Delsarte–Yudin bounds for 64 axes on ℝP⁷ with the Yukawa repulsion exp(−1.5r)/r

N = 64 undirected axes in ℝ⁸ act as classical particles. Two at an angle θ have the distance r = sin θ. The energy E sums exp(−1.5r)/r over all 2016 pairs, and E₀ is its minimum.

Bounds are rounded outwards (lower ones down, upper ones up). Gaps come from the printed bounds.

Write exp(−1.5r)/r as f(t), with t = cos²θ. The zonal polynomials of ℝP⁷ are P₁ = (8t − 1)/7, P₂ = (40t² − 20t + 1)/21, P₃ = (896t³ − 840t² + 180t − 5)/231, P₄ = (3840t⁴ − 5376t³ + 2240t² − 280t + 5)/429, … By the addition theorem, each structure factor S_k = 1 + (1/32) Σ_pairs P_k(t) is a sum of squares. For h = Σ c_k P_k,
E = 2048 c₀ − 32 h(1) + Σ_pairs (f − h) + 32 Σ_(k≥1) c_k S_k,
so E₀ ≥ 2048 c₀ − 32 h(1) if h ≤ f and c₁, c₂, … ≥ 0.

Where should h touch f? The uniform moments are ⟨t^j⟩ = 1/8, 3/80, 1/64, … If S₁ to S_m vanished, a particle's 63 partners would have Σ t^j = 64⟨t^j⟩ − 1 = 7, 7/5, 0, … up to j = m. Rule m, the Gauss or Radau quadrature for these sums, puts w partners at each root t of a polynomial. As f's derivatives are nonnegative, its Hermite interpolant there is an h ≤ f. Each has c_k ≥ 0, and proves E₀ ≥ 32 Σ w f. The last column is the rule's own 1 + Σ w P_(m+1)(t), which no real configuration can make negative. All entries are calculated from the unrounded t and w.
m | polynomial | t (w) | f(t) | lower bound | S_(m+1)
1 | 9t − 1 | 1/9 (63) | 0.2579 | 519.85 | −1.2
2 | t(5t − 1) | 0 (28), 1/5 (35) | 0.2231, 0.2923 | 527.269 | 1.1
At m = 3, 20t² + 5t − 1 has a root outside (0, 1). Rule 2 has S₄ = 1.5, S₅ = 0.48, S₆ = 1.3, S₇ = 0.90, S₈ = 0.98, and nothing negative up to k = 14, so by duality those degrees add nothing.

For an explicit h of degree 2, round the nodes to 0, 0.2, 0.2 (doubled where h is tangent). Calculated unrounded and shown to 6 decimals, f's divided differences are
order 0: 0.22313, 0.292272, 0.292272
order 1: 0.345711, 0.427748
order 2: 0.410184
h = 0.22313 + 0.345711t + 0.410184t(t − 0.2)
= 0.22313 + 0.263674t + 0.410184t²
= 0.271471 + 0.410171 P₁ + 0.215347 P₂.
Here f − h = t(t − 0.2)² f⁽³⁾(ξ)/6 ≥ 0, h(1) = 0.896989 and E₀ ≥ 527.26.

The best of 1000 numerical descents has, numerically, 64 inequivalent sites, with t from 0 to 0.305. Its verified energy gives 527.269 ≤ E₀ ≤ 527.696. Random positions average 557.67, so the correlation energy (the amount that the upper bound saves) is 29.97. Relative to the correlation energy, the gap is 26% at degree 1 and 1.4% at 2.

Of the remaining gap of 0.427, Σ (f − h) supplies 92.3% (all shares are uncertified, and from unrounded values). Here the trial's pairs are assigned to the relaxed optimum's nearest shell in t:
r | partners, relaxed | partners, trial | share of gap
0.894 | 35.0 | 31 | 48.0%
1.000 | 28.0 | 32 | 44.3%
The S_k supply 7.7%. Forbidding P_k at degree 2 adds the last column to the relative gap. A 0 means zero within the solvers' tolerance.
k | c_k | relaxed S_k | trial S_k | share of gap | loss
1 | 0.410 | 0 | 0.00013 | 0.4% | 258%
2 | 0.215 | 0 | 0.0045 | 7.3% | 25%

No slack term can exceed the gap, so a ground state has every r ≥ 0.45 (by interval bounds on the last f − h; the trial's least is 0.834) and S₁ ≤ 0.427/(32c₁) ≤ 0.033.